An entropy bound for a polygonal well

(a) A particle in the plane has H = −∇² + N² (ħ²/2m = 1), where N = max[−2x, 3x − 2y, 2x + 2y, 3y − x]. Enclose its lowest energy E₀.
(b) As in (a), with N = max[3y − x, −2x, 3x − 2y, 6x, 2x + 2y].

Bounds are rounded outwards (lower ones down, upper ones up). Percentage gaps come from the rounded numbers as printed.

(a) Cut the polygon N ≤ 1 into triangles from the origin. The polygon's sides are
  −2x = 1 from (−1/2, 1/6) to (−1/2, −5/4): area 17/48, |∇N|² = 4
  3x − 2y = 1 from (−1/2, −5/4) to (2/5, 1/10): area 9/40, |∇N|² = 13
  2x + 2y = 1 from (2/5, 1/10) to (1/8, 3/8): area 11/160, |∇N|² = 8
  3y − x = 1 from (1/8, 3/8) to (−1/2, 1/6): area 5/48, |∇N|² = 10
So its area is A = 17/48 + 9/40 + 11/160 + 5/48 = 361/480, and |∇N|² has the mean μ = (17/12 + 117/40 + 11/20 + 25/24)/(361/480) = 2848/361.

The logarithmic Sobolev inequality and Gibbs's principle give βE₀ ≥ 2 + ln(πβ/Z) for every β > 0, where Z = ∫exp(−βN²) = A/β. The best β makes the right side 2. The logarithmic Sobolev bound is E₀ ≥ 2√(π/A) = 2√(480π/361) = 8√30·√π/19 > 4.08.

The state exp(−aN²/2) has the energy μa + 1/a. The best width of the trial state gives E₀ ≤ 2√μ = 2√(2848/361) = 8√178/19 < 5.62.

So 4.08 ≤ E₀ ≤ 5.62, a gap of 27% of the upper bound. A grid gives about 4.53 (uncertified).

(b) The polygon's sides are
  3y − x = 1 from (1/8, 3/8) to (−1/2, 1/6): area 5/48, |∇N|² = 10
  −2x = 1 from (−1/2, 1/6) to (−1/2, −5/4): area 17/48, |∇N|² = 4
  3x − 2y = 1 from (−1/2, −5/4) to (1/6, −1/4): area 1/6, |∇N|² = 13
  6x = 1 from (1/6, −1/4) to (1/6, 1/3): area 7/144, |∇N|² = 36
  2x + 2y = 1 from (1/6, 1/3) to (1/8, 3/8): area 1/96, |∇N|² = 8
So its area is A = 5/48 + 17/48 + 1/6 + 7/144 + 1/96 = 197/288, and |∇N|² has the mean μ = (25/24 + 17/12 + 13/6 + 7/4 + 1/12)/(197/288) = 1860/197.

The logarithmic Sobolev bound is E₀ ≥ 2√(π/A) = 2√(288π/197) = 24√394·√π/197 > 4.28.

The best width of the trial state gives E₀ ≤ 2√μ = 2√(1860/197) = 4√91605/197 < 6.15.

So 4.28 ≤ E₀ ≤ 6.15, a gap of 30% of the upper bound. A grid gives about 4.82 (uncertified).